A sum of squares for seven Pauli strings on five qubits

Each site has a spin ½ with Pauli matrices X, Y, Z, and a string is a product of these. Enclose the lowest eigenvalue E₀ of
  (a) H = Y₅ − Y₁Y₄ − X₁X₅ + X₂Y₄ − X₃Z₅ − Z₁Z₂X₄ + Z₂X₃Y₅
  (b) H = Y₅ − 2Y₁Y₄ − 4X₁X₅ + 3X₂Y₄ + 4X₃Z₅ + 4Z₁Z₂X₄ + 4Z₂X₃Y₅

Bounds are rounded outwards (lower ones down, upper ones up). Unless stated otherwise, percentages come from the rounded numbers as printed.

(a) Giving each term its own lowest eigenvalue, E₀ ≥ −7. The aim is to write the energy as a constant plus squares A†A, whose means cannot be negative. In A†A, two strings with real coefficients leave a cross term only if they commute, and a relative factor i reverses that. Take
  A₁ = 6 + 2Y₅ − 2X₁X₅ − 6X₃Z₅ + 2Z₂X₃Y₅ + 3iX₃X₅ − iX₁Z₅ + Z₂X₃
    A₁†A₁ = 95 + 68Y₅ − 20X₁X₅ − 60X₃Z₅ + 28Z₂X₃Y₅ + 20Z₂X₃
  A₂ = 10 + 9X₂Y₄ + 4Z₂X₃Y₅ − 3Z₂X₃
    A₂² = 206 + 180X₂Y₄ + 80Z₂X₃Y₅ − 60Z₂X₃ − 24Y₅
  A₃ = 6Y₁ − 3Y₄ + 2iZ₁X₅ − 3iX₁Z₂X₄
    A₃†A₃ = 58 − 36Y₁Y₄ − 24X₁X₅ − 36Z₁Z₂X₄ + 18X₁Z₂Z₄
Let W = 3A₁†A₁ + A₂² + 5A₃†A₃, and compare it with the energy term by term:
operator | coefficient in W | in 180H
Y₅ | 3·68 − 24 = 180 | 180
Y₁Y₄ | 5·(−36) = −180 | −180
X₁X₅ | 3·(−20) + 5·(−24) = −180 | −180
X₂Y₄ | 180 | 180
X₃Z₅ | 3·(−60) = −180 | −180
Z₁Z₂X₄ | 5·(−36) = −180 | −180
Z₂X₃Y₅ | 3·28 + 80 = 164 | 180
Z₂X₃ | 3·20 − 60 = 0 | 0
X₁Z₂Z₄ | 5·18 = 90 | 0
1 | 3·95 + 206 + 5·58 = 781 | 0
So 180H = W − 781 + 16Z₂X₃Y₅ − 90X₁Z₂Z₄. As ⟨W⟩ ≥ 0 and no string's mean exceeds 1 in size, E₀ ≥ (−781 − 16 − 90)/180 = −887/180 ≥ −4.9278.

For an upper bound, start from the uniform mixture with Z₁Z₂X₄ = Y₁Y₄ = 1, X₂Y₄ = Y₅ = −1. With c = cos θ and s = sin θ, U = exp(iθG/2) has U†PU = cP + i·sPG if P anticommutes with G. Apply U in turn for
  G = X₃X₅, c₁ = 21/29, s₁ = 20/29
  G = Y₂X₃Y₄Y₅, c₂ = 15/17, s₂ = 8/17
  G = Z₁Y₄X₅, c₃ = 24/25, s₃ = 7/25
Only products of the fixed strings have nonzero means in the starting state, so ⟨Y₅⟩ = −c₁c₃ = −504/725, ⟨Y₁Y₄⟩ = ⟨Z₁Z₂X₄⟩ = c₃ = 24/25, ⟨X₁X₅⟩ = s₃ = 7/25, ⟨X₂Y₄⟩ = −c₂ = −15/17, ⟨X₃Z₅⟩ = s₁c₂c₃ = 288/493, ⟨Z₂X₃Y₅⟩ = −s₂c₃ = −192/425. This gives ⟨H⟩ = −504/725 − 24/25 − 7/25 − 15/17 − 288/493 − 24/25 − 192/425 ≤ −4.8134.

Hence −4.9278 ≤ E₀ ≤ −4.8134, a gap of 2.4% of the trial energy's depth below the spectrum's mean (at 0). Numerically (uncertified) E₀ ≈ −4.8600, so the lower bound has 59% of the slack. Of the unrounded lower bound's slack in the ground state, in shares rounded to add up, the squares in turn hold 8%, 19%, 14%, and the leftover terms 59%.

(b) Term by term, E₀ ≥ −22. Take
  A₁ = 6 + Y₅ − 2X₁X₅ + 4X₃Z₅ + 4Z₂X₃Y₅ + iY₂X₃Y₄Y₅
    A₁†A₁ = 74 + 12Y₅ − 24X₁X₅ + 48X₃Z₅ + 48Z₂X₃Y₅ + 8Z₂X₃ + 4X₁Y₂X₃Y₄Z₅ + 8Y₂Y₄X₅ + 8X₂Y₄
  A₂ = 7 + 8X₂Y₄ − 2iZ₂X₅ + iX₃X₅ − 2Z₂X₃ − iX₁Z₂X₃Z₅
    A₂†A₂ = 123 + 112X₂Y₄ − 32Z₂X₃ − 32Y₂Y₄X₅ − 16X₁Y₂X₃Y₄Z₅
  A₃ = 3 − Y₁Y₄ − X₁X₅ + 2Z₁Z₂X₄
    A₃² = 15 − 6Y₁Y₄ − 6X₁X₅ + 12Z₁Z₂X₄ − 4X₁Z₂Z₄
Let W = 4A₁†A₁ + A₂†A₂ + 16A₃²:
operator | in W | in 48H
Y₅ | 4·12 = 48 | 48
Y₁Y₄ | 16·(−6) = −96 | −96
X₁X₅ | 4·(−24) + 16·(−6) = −192 | −192
X₂Y₄ | 4·8 + 112 = 144 | 144
X₃Z₅ | 4·48 = 192 | 192
Z₁Z₂X₄ | 16·12 = 192 | 192
Z₂X₃Y₅ | 4·48 = 192 | 192
Z₂X₃ | 4·8 − 32 = 0 | 0
X₁Y₂X₃Y₄Z₅ | 4·4 − 16 = 0 | 0
Y₂Y₄X₅ | 4·8 − 32 = 0 | 0
X₁Z₂Z₄ | 16·(−4) = −64 | 0
1 | 4·74 + 123 + 16·15 = 659 | 0
So 48H = W − 659 + 64X₁Z₂Z₄. Thus E₀ ≥ (−659 − 64)/48 = −241/16 = −15.0625.

For an upper bound, start from the uniform mixture with Z₁Z₂X₄ = X₂Y₄ = X₃Z₅ = −1, Y₁Y₄ = 1. Apply U in turn for
  G = Z₂X₅, c₁ = 15/17, s₁ = 8/17
  G = Z₁Y₄X₅, c₂ = 24/25, s₂ = 7/25
Then ⟨Y₅⟩ = 0, ⟨Y₁Y₄⟩ = c₂ = 24/25, ⟨X₁X₅⟩ = s₂ = 7/25, ⟨X₂Y₄⟩ = −c₁ = −15/17, ⟨X₃Z₅⟩ = −c₁c₂ = −72/85, ⟨Z₁Z₂X₄⟩ = −c₂ = −24/25, ⟨Z₂X₃Y₅⟩ = −s₁c₂ = −192/425. This gives ⟨H⟩ = −2·(24/25) − 4·(7/25) + 3·(−15/17) + 4·(−72/85) + 4·(−24/25) + 4·(−192/425) = −6257/425 ≤ −14.7223.

Hence −15.0625 ≤ E₀ ≤ −14.7223, a gap of 2.3% of the trial energy's depth below the spectrum's mean (at 0). Numerically E₀ ≈ −14.9255, so the upper bound has 60% of the slack. The squares hold 32%, 54%, 14%, and the leftover terms 0%.